Sturmian bounds for H₅⁴⁺ as a square pyramid

Nuclei 1–4 (charge 1) are at height z = 0, 2.1 from the z axis, at azimuths 0°, 90°, 180° and 270°; nucleus 5 (charge 1) is at (0,0,2.4). They are held fixed. An electron in ℝ³, at distances r₁, …, r₅ from them, has H = −½Δ − 1/r₁ − … − 1/r₅ in atomic units. We enclose its ground energy E.

Bounds are rounded outwards (lower ones down, upper ones up), and the ratios Mv/v up for E's lower bound and down for its upper one. Gaps and percentages of −E come from the printed bounds.

The point group C₄v makes the sites within {1–4} equivalent. The table gives the distances Rᵢⱼ, the potential of the other charges Zⱼ, and ⟨H⟩ (rounded up) in each nucleus's own 1s orbital. Distances, overlaps and matrices are shown rounded, but used unrounded.
site | to 1 | to 2 | to 3 | to 4 | to 5 | Σ Zⱼ/Rᵢⱼ | 1s energy
1 | 0 | 2.97 | 4.2 | 2.97 | 3.19 | 1.23 | −1.71
5 | 3.19 | 3.19 | 3.19 | 3.19 | 0 | 1.25 | −1.74
Site 5 gives E ≤ −1.74, and merging all 5 units of charge gives E ≥ −12.5.

In the inner product of −½Δ + k²/2, k/rᵢ = Σₙ Pᵢₙ/n, where Pᵢₙ projects on the n² Sturmians of shell n about site i (hydrogen orbitals, all with exponent k). So H ≥ −k²/2 exactly when K = Σ ZᵢPᵢₙ/n is at most k (Birman–Schwinger). Past shell N, replacing 1/n by 1/(N+1) raises K and gives a lower bound on E, while replacing it by 0 gives an upper bound. As Σₙ Pᵢₙ = 1, either leaves a finite matrix.

For N = 1, K ≤ 2.5 + ½Σ ZᵢPᵢ₁, and that sum's nonzero eigenvalues are those of Mᵢⱼ = S(Rᵢⱼ)Zⱼ, with the overlap S(R) = (1+kR)e^(−kR). For a positive v, the top one lies between the least and greatest (Mv)ᵢ/vᵢ (Collatz–Wielandt). At k = 3.05, S(2.97) = 0.0012, S(3.19) = 0.00064 and the rest are under 0.0005. With v = 1 the greatest ratio is 1.004. So K ≤ 2.5 + 1.004/2 ≤ 3.05, and E ≥ −4.65125.
For the upper bound, K ≥ Σ ZᵢPᵢ₁. At k = 1.3, S(2.97) = 0.102, S(3.19) = 0.081 and S(4.2) = 0.027. Here are M, with its columns summed over equivalent sites, and a v:
M | 1–4 | 5 | v | Mv/v
1 | 1.232 | 0.081 | 1 | 1.313
5 | 0.326 | 1 | 1 | 1.325
So K reaches 1.313 ≥ 1.3, and E ≤ −0.845.

More shells, with k tuned, give these bounds in interval arithmetic. Only functions invariant under C₄v are needed, as the ground state is positive.
N | functions | tail 5/(N+1) | lower | upper | gap/(−E) | time
1 | 2 | 5/2 | −4.51 | −0.85 | 182% | 20 ms
2 | 7 | 5/3 | −2.77 | −1.23 | 77% | 20 ms
3 | 16 | 5/4 | −2.19 | −1.65 | 27% | 10 ms
4 | 30 | 1 | −2.07 | −1.91 | 8.0% | 20 ms
6 | 80 | 5/7 | −2.026 | −1.987 | 1.9% | 30 ms
8 | 166 | 5/9 | −2.017 | −2.000 | 0.85% | 60 ms
12 | 488 | 5/13 | −2.0124 | −2.0075 | 0.24% | 0.3 s
16 | 1076 | 5/17 | −2.0114 | −2.0089 | 0.12% | 1.9 s
19 | 1740 | 1/4 | −2.0110 | −2.0094 | 0.080% | 5.9 s
From N = 12 to 19 the gap falls like N^−2.4. The upper bound passes site 5's −1.74 by N = 4. An uncertified Ritz calculation in 251 Gaussians gives −2.0104.

A cut only misprices the weight beyond it. Here, uncertified, are the N = 19 trial state's weights ⟨Pᵢₙ⟩ in percent, the Gaussians' ⟨1/rᵢ⟩ = −∂E/∂Zᵢ, and the same derivative of the N = 2 lower bound.
site | n=1 | 2 | 3 | 4 | 5 | n>5 | ⟨1/rᵢ⟩ | at N=2
1 | 11.7 | 17.7 | 27.9 | 26.3 | 9.7 | 6.7 | 0.471 | 1.06
5 | 16.0 | 21.7 | 29.5 | 22.4 | 4.9 | 5.5 | 0.528 | 1.03
So ⟨−½Δ⟩ ≈ −2.010 + 4×0.471 + 0.528 ≈ 0.40. Cutting only some sites from 12 shells to 2 drops the lower bound from −2.013 to −2.726 for {1–4} (35% of −E) and −2.073 for {5} (3.0%).

Changing the charge of {1–4}, at N = 12:
charge | E
0.25 | [−0.8237, −0.8202]
0.5 | [−1.1742, −1.1703]
0.75 | [−1.5668, −1.5632]
1 | [−2.0124, −2.0075]
1.25 | [−2.510, −2.498]
1.5 | [−3.056, −3.030]
E is concave in it, with slope −4⟨1/r₁⟩. So the chords from 1 to 0.75 and 1.25 prove 0.44 ≤ ⟨1/r₁⟩ ≤ 0.503.